Diffusion coefficient of an exclusion process whose hops depend on four neighbours

Each site of an infinite chain is empty (0) or holds a particle (1). Strings of adjacent sites change at these rates:
001000 ⇌ 000100: 5 both ways
011001 ⇌ 010101: 3 both ways
011010 ⇌ 010110: 3 both ways
011011 ⇌ 010111: 1 both ways
101001 ⇌ 100101: 3 both ways
101010 ⇌ 100110: 3 both ways
101011 ⇌ 100111: 1 both ways
111001 ⇌ 110101: 1 both ways
111010 ⇌ 110110: 1 both ways
111011 ⇌ 110111: 2 both ways
In equilibrium the sites are independent, and 0, 1 have probabilities 1/2, 1/2. Particles are conserved, so there is no gap: if nothing else is conserved, hydrodynamics predicts that a wave of small wave number k relaxes at the rate Dk². Bound the Green–Kubo coefficient D.

Bounds are rounded outwards (lower ones down, upper ones up). Percentages come from the printed bounds, and the one after “at least” is rounded down.

The density is 1/2, and the particle number's variance per site is χ = 1/4. By the Varadhan–Spohn formula, Dχ is the infimum of ΣPc(d + δG)². The sum is over the forward moves, of probability P, rate c and particle displacement d, and δG is the change in any weighted count G of local patterns. G = 0 gives Dχ ≤ (1/64)(5) + (1/64)(3) + (1/64)(3) + (1/64) + (1/64)(3) + (1/64)(3) + (1/64) + (1/64) + (1/64) + (1/64)(2) = 23/64, so D ≤ 23/16.

Upper bounds. Let N count a pattern, with * for any site. Scaling one count optimally removes b²/A, where b = ΣPc·d·δG and A = ΣPc·δG². For G = N(1*11) − N(11*1), the flux Pc splits by (d, δG) as (1, −1): 5/128, (1, 0): 27/128, (1, 1): 11/128, (1, 2): 3/128. The distinct gains from a pattern of up to 5 sites that contains no 0, alone or less its mirror image:
G | b | A | D ≤
N(1*11) | 3/64 | 15/128 | 1.363
N(1**11) | 7/256 | 33/128 | 1.426
N(1*111) | 7/256 | 9/128 | 1.395
N(1*11) − N(11*1) | 3/32 | 7/32 | 1.277
N(1**11) − N(11**1) | 7/128 | 107/512 | 1.381
N(1*111) − N(111*1) | 7/128 | 51/512 | 1.318
Together, N(1*11) − N(11*1), N(1**11) − N(11**1) and N(1*111) − N(111*1) have A = [[112,−52,32], [−52,107,23], [32,23,51]]/512 and b = (3/32, 7/128, 7/128). The weights −A⁻¹b = (−164/185, −0.769, 144/407) remove b·A⁻¹b, and give D ≤ 1.015.

Lower bounds. Take other reversible rates a, of either sign, on the same moves, such that forward minus backward rates in a window equal h(window less its last site) − h(window less its first). Then ΣPa·δG = 0 for every G, and Cauchy–Schwarz gives Dχ ≥ (ΣPad)²/Σ(Pa²/c).
With each rule padded to 6 sites, take a = −1 for 001000→000100, 1 for 011001→010101, 1 for 101001→100101, 1 for 101010→100110, 1 for 101011→100111, 1 for 111001→110101, and otherwise 0. Then h = −[**1**] + [**1*1] + [**11*] − [**111] − [*1**1] + [*1*11] + [*11**] − [*111*] − [1**1*] + [1*1**] + [11*1*] − [111**], where brackets test a pattern. So Dχ ≥ (1/16)²/(1/20), and D ≥ 5/16.
With each rule padded to 8 sites, take a = −2 for 00010000→00001000, −2 for 00010001→00001001, −2 for 10010000→10001000, −2 for 10010001→10001001, 2 for 00110010→00101010, 1 for 00110011→00101011, 2 for 10110010→10101010, 1 for 10110011→10101011, 1 for 00110101→00101101, 1 for 10110100→10101100, 2 for 10110101→10101101, 1 for 10110110→10101110, 1 for 10110111→10101111, 2 for 01010010→01001010, 2 for 01010011→01001011, 2 for 11010010→11001010, 2 for 11010011→11001011, 2 for 01010100→01001100, 2 for 01010101→01001101, 1 for 11010100→11001100, 1 for 11010101→11001101, 2 for 01010110→01001110, 2 for 01010111→01001111, 1 for 11010110→11001110, 1 for 11010111→11001111, 2 for 01110010→01101010, 1 for 01110011→01101011, 2 for 11110010→11101010, 1 for 11110011→11101011, 1 for 01110101→01101101, 1 for 11110101→11101101, and otherwise 0. Then h = −2[***1***] + 2[***1*1*] + 2[***11**] − 2[***111*] − 2[**1**1*] + 2[**1*11*] + 2[**11***] − 2[**111**] − 2[*1**1**] + 2[*1*1***] − [*1*1*11] + [*1*11*1] + [*11**11] + 2[*11*1**] − [*11*1*1] − 2[*111***] − [1*1*11*] + [1*11*1*] + [11**11*] − [11*1*1*]. So Dχ ≥ (1/8)²/(103/640), and D ≥ 40/103.

Optimizing over all patterns, or all such rates, within a window:
sites | independent choices of a | D ≥ | D ≤ | seconds
2 | – | – | 1.438 | <0.01
3 | – | – | 1.438 | <0.01
4 | – | – | 1.277 | <0.01
5 | – | – | 1.015 | <0.01
6 | 1 | 0.3125 | 0.8364 | 0.02
7 | – | – | 0.7684 | 0.1
8 | 2 | 0.3887 | 0.7102 | 0.5
10 | 11 | 0.4390 | – | 0.8

So 0.4390 ≤ D ≤ 0.7102, a width of 38% of the upper bound. The uncorrelated estimate G = 0 is too high by at least 102%. With the same rates at other densities (a on 8 sites, G on 7):
density | bound from G = 0 | D ≥ | D ≤
1/10 | 3.382 | 2.819 | 3.081
1/4 | 2.059 | 0.3021 | 1.197
3/4 | 1.497 | 0.6022 | 1.242
9/10 | 1.702 | 0.3323 | 1.637